Casimir inequalities for the spin-3/2 Heisenberg ladder with unequal legs

Each cell n ∈ ℤ has spins aₙ and bₙ of length 3/2 (ħ = 1), and

H = Σₙ [2 aₙ·aₙ₊₁ + bₙ·bₙ₊₁ − aₙ·bₙ].

Bound the ground-state energy per cell, e, in exact rationals by adding angular momenta.

Bounds and percentage ranges are rounded outwards (lower ends down, upper ends up), but a fraction's decimal after ≈ is rounded to the nearest. The gap and percentages come from the printed bounds.

Averaged over n, let x = ⟨aₙ·aₙ₊₁⟩, y = ⟨bₙ·bₙ₊₁⟩ and z = ⟨aₙ·bₙ⟩, so that e = 2x + y − z. A block here is two groups of spins, with one coupling inside each and one between them. The pairs in a group of total length A add up to [A(A + 1) − Σs(s + 1)]/2, and groups of lengths A ≥ B have a scalar product in [−B(A + 1), AB]. A block's lowest level is a linear inequality on the means, and a linear program combines these.

Single bonds give x ≥ −15/4, y ≥ −15/4 and z ≤ 9/4, so e ≥ −15/2 − 15/4 − 9/4 = −27/2 = −13.5.

Blocks of three spins:
- a₂·(a₁ + a₃) ≥ −3/2×(3 + 1), so x ≥ −3 (the last optimum had −15/4).
- b₂·(b₁ + b₃) ≥ −3/2×(3 + 1), so y ≥ −3 (was −15/4).
Then e = 2x + y − z ≥ −6 − 3 − 9/4 = −45/4 = −11.25. An optimal point is x = −3, y = −3, z = 9/4. Such blocks of four, five or six gain nothing in x, y and z alone.

All two-group blocks of up to six among seven consecutive spins (ordered a₁, b₁, a₂, …), with 10 unknowns, stay at −45/4.

From above, take products of blocks in which two groups at full length are coupled to their least total spin. The projection theorem gives the moments, and a bond between blocks has their product. Periods of 1, 2, 3 and 4 cells were searched.
- Single spins, repeated every two cells: point a₁, b₁ up and a₂, b₂ down. Then x = −9/4, y = −9/4 and z = 9/4, so e ≤ −9.
- Pairs: nothing lower was found.
- Up to five spins, repeated every four cells: couple a₂ + b₂ + a₄ + b₄ (spin 6) with a₃ to total spin 9/2, pointing down, so that, for example, ⟨a₂·a₃⟩ = −21/8, ⟨aᶻ₂⟩ = −63/44 and ⟨aᶻ₃⟩ = 27/22; point a₁, b₁, b₃ up. Then x = (−2×189/88 − 2×21/8)/4 = −105/44, y = −189/88 and z = (3×9/4 + 81/44)/4 = 189/88, so e ≤ −399/44 ≈ −9.0682.

Numerically, locally translation-invariant density matrices on 6 spins certify e ≥ −10.572 (1 s for the best cluster tried), and a matrix-product state of bond dimension 32 certifies e ≤ −10.256 (1 s). The gap between the rational bounds −45/4 and −399/44 is 2.18, about 21% of |e| ≈ 10.256. By the numerical bounds, the rational lower bound's own error is 31 to 46% of that gap.

The matrix-product state has x = −2.739, y = −2.719 and z = 2.059 (uncertified). Its excess over −45/4, which includes its own error, is the sum of each inequality's slack times its multiplier:

inequality | slack | multiplier | product
x ≥ −3 | 0.261 | 2 | 0.522
y ≥ −3 | 0.281 | 1 | 0.281
z ≤ 9/4 | 0.191 | 1 | 0.191

These products, from the rounded means, add up to 0.994.